Moment hierarchy for a compass–Γ-type model on a four-coordinated hexagonal net, K = (1, 1), Γ = 0.2

Spins 1/2 with Pauli matrices σ = (X, Y, Z) sit on an infinite four-coordinated hexagonal net. Its 3D cell has six sites (A1 to A6), and A6(0,0,−1) is A6 shifted by (0,0,−1) cells. Each cell's twelve bonds form two symmetry classes:
class 1, K₁ = 1: x-bonds A1–A2, A1–A6, A2–A6(0,0,−1); y-bonds A3–A4(1,0,0), A3–A5(1,0,1), A4–A5 (making chains)
class 2, K₂ = 1: z-bonds A1–A3, A1–A3(0,0,−2), A2–A4, A2–A4(0,0,−2), A5–A6(0,1,1), A5–A6(0,1,−1) (making chains)
H = Σ K σᵞᵢσᵞⱼ + Γ Σ (σᵅᵢσᵝⱼ + σᵝᵢσᵅⱼ) counts each bond once, with Γ = 0.2. Here γ is the bond's own axis, and α and β are the other two. Bound the ground-state energy per site, e.

Bounds and proved ranges are rounded outwards (lower ends down, upper ends up), and a tiny safety margin can shift even round values. Gaps and percentages come from the printed numbers.

Let k₁, k₂ be the means of ⟨σᵞσᵞ⟩ over each class and g₁, g₂ those of ⟨σᵅσᵝ + σᵝσᵅ⟩ over each class. Then e = k₁ + k₂ + 0.2 g₁ + 0.2 g₂. A symmetry that permutes the bonds' axes permutes X, Y and Z with them, by a rotation that includes time reversal if the permutation is odd. One bond is diagonal in Bell states, with levels −1, −1, 0.6, 1.4. Term by term, e ≥ −2 × 1 = −2.0000.

Any state bounds e from above. These repeat a unit along the given cell vectors, perhaps with commuting or disjoint gates on top, so that interval arithmetic can evaluate them on the infinite lattice.
optimized unit | repeated by | e ≤
twelve unentangled spins | (1,0,0) (0,1,0) (0,0,2) | −1.2 + 10⁻⁶
twelve spins with 24 commuting gates exp(−iθSᶻSᶻ), one a bond, in local axes | (1,0,0) (0,1,0) (0,0,2) | −1.2714
one 15-site and one 9-site cluster | (1,0,0) (0,1,0) (0,0,4) | −1.2472
one 15-site and one 9-site cluster joined by three 4-site and four 3-site gates | (1,0,0) (0,1,0) (0,0,4) | −1.2635

The matrix ⟨P†Q⟩ over any list of operators is positive semidefinite in every state. A ground state averaged over symmetries keeps its energy, so entries can be equated under translations and 12 point operations, and many vanish or coincide by spin symmetries and time reversal. Optimizing over the remaining entries, or moments, is a semidefinite program, whose dual certificate is verified in interval arithmetic. The list is centred on A1, with 1 included, and reach is the sum of an operator's sites' distances from the centre, in bonds. For example, with A1, A2, A3, A6 as sites 0 to 3, the matrix's real part includes
P \ Q | X₀ | X₁ | X₃ | iZ₀Z₁ | iZ₀Z₃
X₀ | 1 | k₁ | k₁ | (1/2)g₁ | (1/2)g₁
X₁ | k₁ | 1 | ⟨X₁X₃⟩ | (1/2)g₁ | 0
X₃ | k₁ | ⟨X₁X₃⟩ | 1 | 0 | (1/2)g₁
iZ₀Z₁ | (1/2)g₁ | (1/2)g₁ | 0 | 1 | ⟨Z₁Z₃⟩
iZ₀Z₃ | (1/2)g₁ | 0 | (1/2)g₁ | ⟨Z₁Z₃⟩ | 1

rung | operators added (how many) | moments | e ≥ | relative gap to −1.2714 | uncertified k₁, k₂, g₁, g₂ | seconds
1 | X, Y, Z to reach 1 (15); H's own bond strings to reach 1 (12) | 17 | −1.4584 | 15% | −0.73, −0.65, −0.11, −0.28 | <0.1
2 | X, Y, Z to reach 2 (51) | 102 | −1.4564 | 15% | −0.73, −0.64, −0.14, −0.27 | <0.1
3 | other Pauli strings on bonds to reach 1 (24) | 102 | −1.3479 | 6.0% | −0.76, −0.47, −0.09, −0.48 | <0.1
4 | products of spins two steps apart to reach 2 (162) | 747 | −1.3289 | 4.5% | −0.78, −0.44, −0.06, −0.50 | 0.5
5 | three-spin products to reach 2 (162) | 747 | −1.3203 | 3.8% | −0.76, −0.45, −0.05, −0.47 | 0.5
6 | H's own bond strings to reach 3 (48); other Pauli strings on bonds to reach 3 (96); three-spin products to reach 3 (486) | 2766 | −1.2962 | 2.0% | −0.82, −0.34, −0.04, −0.61 | 7
Three-spin products live on connected triples.

Starting from rung 5's −1.3203, each group of operators is either dropped or extended by one shell, and the extensions' gains were used to choose rung 6:
operators | e ≥ if dropped | next reach (how many) | moments | e ≥ if extended
X, Y, Z | −1.3203 | 3 (141) | 2860 | −1.3025
H's own bond strings | −1.3203 | 3 (48) | 1629 | −1.3167
other Pauli strings on bonds | −1.3203 | 3 (96) | 1920 | −1.3034
products of spins two steps apart | −1.3433 | not run | – | –
three-spin products | −1.3289 | 3 (486) | 2766 | −1.2962
Dropping products of spins two steps apart costs most, 0.023 or 47% of that rung's gap. Of the extensions that were run, that of three-spin products gains most, 0.0241 or 49% of that rung's gap. Adding other Pauli strings on bonds gained 0.1085 at first, but none of that is lost by dropping them now.

Rung 6 raises the −2.0000 found by hand to −1.2962, with a separate certificate that isn't printed. So −1.2962 ≤ e ≤ −1.2714, which is 0.0714 to 0.0962 below the unentangled state's −1.2. Minimizing and maximizing a mean under rung 5 and e ≤ −1.2714 bounds it too.
symmetry-averaged mean | rung 6, uncertified | best trial state | proved range
k₁ | −0.823 | −0.938 | −0.972 to −0.428
k₂ | −0.341 | −0.175 | −0.784 to −0.126
g₁ | −0.045 | 0.000 | not run
g₂ | −0.614 | −0.793 | −0.869 to −0.022

At other values of Γ, rung 5 and a state with commuting gates, its repeating unit and angles chosen afresh for each row, give these bounds, beside the rung's uncertified means:
Γ | e ≥ | e ≤ | relative gap | k₁ | k₂ | g₁ | g₂
−0.4 | −1.4558 | −1.4371 | 1.3% | −0.90 | −0.24 | 0.04 | 0.74
−0.2 | −1.3203 | −1.2714 | 3.8% | −0.76 | −0.45 | 0.05 | 0.47
0 | −1.2574 | −1.1211 | 12% | −0.61 | −0.65 | 0.00 | 0.00
0.4 | −1.4558 | −1.4371 | 1.3% | −0.90 | −0.24 | −0.04 | −0.74
0.6 | −1.6229 | −1.6153 | 0.47% | −0.96 | −0.13 | −0.02 | −0.86
1 | −2.0001 | −1.9999 | 0.010% | −0.33 | −0.33 | −0.67 | −0.67